Free energy of the Ising antiferromagnet on the maple-leaf lattice with two types of bond

The infinite maple-leaf lattice has sites A to F in each cell (x,y). With a bare letter meaning cell 0, the bonds of type 1 are the translates of A–B, A–C, A–F(0,−1), B–C, B–E(−1,0), C–D, D–E, D–F and E–F; those of type 2 are the translates of A–D, A–E(0,−1), B–D(−1,0), B–F(0,−1), C–E(−1,0) and C–F. Each site has a spin + or −, and δᵢⱼ is 1 for equal spins and 0 otherwise. The Boltzmann weight has a factor (2/3)^δᵢⱼ for each bond of type 1 and (1/2)^δᵢⱼ for each bond of type 2. Up to a shift of the energy's zero, that is H = −ΣJσᵢσⱼ with βJ₁ = −0.203 and βJ₂ = −0.347. Z sums these weights on a box of N sites with free boundaries. Bound p = lim (ln Z)/N, which is −βf per site.

Bounds are rounded outwards (lower ones down, upper ones up). Gaps and percentages come from the printed numbers.

The best product state found is uniform. By Gibbs–Bogoliubov, p is at least any state's entropy plus its mean log weight, here ln 2 + (3/4) ln(2/3) + (1/2) ln(1/2), so p ≥ 0.0424.

Order the sites by y, then x, then letter, and write the weight as a product of one factor W per site, which depends on that site and on a few earlier ones, its shield. Summing over the last site turns its W into a number R(shield), and so on backwards, so each site multiplies Z by between min R and max R. Moving a positive factor from some sites in one W to their translates in another leaves p unchanged, and can make R more even. Each site is numbered 0, and its shield 1, 2, … is the first k of its list, but always includes those before the semicolon, with which it interacts.
A: F(0,−1), E(0,−1); E(−1,0), D(−1,0), F(1,−1), E(1,−1), F(2,−1), F(−1,0), E(2,−1), F(3,−1)
B: A, E(−1,0), D(−1,0), F(0,−1); F(1,−1), E(1,−1), F(−1,0), F(2,−1), E(2,−1), E(−2,0)
C: B, A, E(−1,0); F(1,−1), E(1,−1), F(−1,0), F(2,−1), E(2,−1), E(−2,0), F(−2,0)
D: C, A; F(1,−1), E(1,−1), F(2,−1), E(−1,0), F(−1,0), E(2,−1), F(3,−1), E(−2,0)
E: D; F(1,−1), C, E(1,−1), F(2,−1), E(−1,0), F(−1,0), E(2,−1), F(3,−1), E(−2,0)
F: E, D, C; E(−1,0), F(−1,0), E(−2,0), F(2,−1), F(−2,0), F(1,−1), E(1,−1)
Shield states are listed up to reversing all spins.

With nothing moved, only the sites that interact with site 0 matter.
A: W = (2/3)^δ₀₁ · (1/2)^δ₀₂, so R(++) = 1/3 + 1 = 4/3, R(+−) = 2/3 + 1/2 = 7/6.
B: W = (2/3)^(δ₀₁ + δ₀₂) · (1/2)^(δ₀₃ + δ₀₄), so R(++++) = 1/9 + 1 = 10/9, R(+++−) = R(++−+) = 2/9 + 1/2 = 13/18, R(++−−) = 4/9 + 1/4 = 25/36, R(+−++) = R(+−−−) = 1/6 + 2/3 = 5/6, R(+−+−) = R(+−−+) = 2×1/3 = 2/3.
C: W = (2/3)^(δ₀₁ + δ₀₂) · (1/2)^δ₀₃, so R(+++) = 2/9 + 1 = 11/9, R(++−) = 4/9 + 1/2 = 17/18, R(+−+) = R(+−−) = 1/3 + 2/3 = 1.
D: W = (2/3)^δ₀₁ · (1/2)^δ₀₂, so R(++) = 1/3 + 1 = 4/3, R(+−) = 2/3 + 1/2 = 7/6.
E: W = (2/3)^δ₀₁, and R = 2/3 + 1 = 5/3 always.
F: W = (2/3)^(δ₀₁ + δ₀₂) · (1/2)^δ₀₃, so R(+++) = 2/9 + 1 = 11/9, R(++−) = 4/9 + 1/2 = 17/18, R(+−+) = R(+−−) = 1/3 + 2/3 = 1.
Hence 7/6 × 2/3 × 17/18 × 7/6 × 5/3 × 17/18 ≤ e^(6p) ≤ 4/3 × 10/9 × 11/9 × 4/3 × 5/3 × 11/9, and 0.049 ≤ p ≤ 0.266.

At k = 1, move factors from 1,2 of A to 0,1 of F; 1,2 of C to 0,1 of B; 1,3 of C to 0,2 of B; 1,2 of D to 0,2 of C; 2,3 of F to 0,1 of D and 1,2 of F to 0,1 of E.
A: W = (2/3)^δ₀₁ · (1/2)^δ₀₂ · (7/8)^δ₁₂, and R = 7/24 + 7/8 = 7/6 always.
B: W = (2/3)^(δ₀₁ + δ₀₂) · (1/2)^(δ₀₃ + δ₀₄) · (16/15)^δ₀₁ · (8/7)^δ₀₂, so R(++++) = 0.135 + 1 = 1.135, R(+++−) = R(++−+) = 0.2709 + 0.5000 = 0.7709, R(++−−) = 0.5418 + 0.2500 = 0.7918, R(+−++) = 0.1778 + 0.7619 = 0.9397, R(+−+−) = R(+−−+) = 0.35556 + 0.38095 ≈ 0.7365, R(+−−−) = 0.7111 + 0.1905 = 0.9016.
C: W = (2/3)^(δ₀₁ + δ₀₂) · (1/2)^δ₀₃ · (15/16)^δ₁₂ · (7/8)^δ₁₃ · (11/10)^δ₀₂, so R(+++) = 77/384 + 105/128 = 49/48, R(++−) = 11/24 + 15/32 = 89/96, R(+−+) = 7/24 + 77/120 = 14/15, R(+−−) = 2/3 + 11/30 = 31/30.
D: W = (2/3)^δ₀₁ · (1/2)^δ₀₂ · (10/11)^δ₁₂ · (8/7)^δ₀₁, so R(++) = 80/231 + 10/11 = 290/231, R(+−) = 16/21 + 1/2 = 53/42.
E: W = (2/3)^δ₀₁ · (18/17)^δ₀₁, and R = 12/17 + 1 = 29/17 always.
F: W = (2/3)^(δ₀₁ + δ₀₂) · (1/2)^δ₀₃ · (8/7)^(δ₀₁ − δ₂₃) · (17/18)^δ₁₂, so R(+++) = 0.210 + 0.826 = 1.036, R(++−) = 0.4797 + 0.4722 = 0.9519, R(+−+) = 0.381 + 0.667 = 1.048, R(+−−) = 0.66667 + 0.29167 ≈ 0.9583.
Hence, rounding outwards, 7/6 × 0.7365 × 89/96 × 290/231 × 29/17 × 0.9519 ≤ e^(6p) ≤ 7/6 × 1.136 × 31/30 × 53/42 × 29/17 × 1.048, and 0.080 ≤ p ≤ 0.189.

Next, arbitrary moved factors are optimized for each side separately, the lower one by a local search. The upper bound is then the Markov entropy decomposition, which replaces the entropy per site by that of a site given its shield. Gaps are relative to Δ = p − 0.0425, the gain over uniformly random states, which is 0.0772 at the midpoint of the best bounds.
k | shield states | p ≥ | p ≤ | gap/Δ | time
1 | 21 | 0.086 | 0.154 | 88% | 0.1 s
2 | 22 | 0.086 | 0.154 | 88% | 0.1 s
3 | 28 | 0.105 | 0.133 | 36% | 0.1 s
4 | 48 | 0.114 | 0.125 | 14% | 0.1 s
6 | 192 | 0.11938 | 0.11993 | 0.71% | 0.2 s
8 | 768 | 0.119611 | 0.119703 | 0.12% | 0.7 s
10 | 3,072 | 0.119647 | 0.119668 | 0.027% | 15 s

The Bethe approximation, 0.1320, lies 16% of Δ above the best upper bound. At k = 6, the upper bound is 0.266 with nothing moved, no better with one-site factors, 0.12040 with pairs, no better with triples and 0.11993 with four-site factors, as with all factors.

The local distribution that attains the k = 10 upper bound has, uncertified, ⟨δᵢⱼ⟩ = 0.443 on type 1 and ⟨δᵢⱼ⟩ = 0.343 on type 2, against 0.500 and 0.500 in the product state. With the weight (1/2)^(δᵢⱼ) changed to w^(δᵢⱼ), w = 50/101 gives p ≤ 0.116265 and w = 101/200 gives p ≤ 0.123095. As p is convex in ln w, with slope ⟨δᵢⱼ⟩ on type 2, chords to p ≥ 0.119647 prove 0.3398 ≤ ⟨δᵢⱼ⟩ ≤ 0.3466, averaged over bonds of type 2.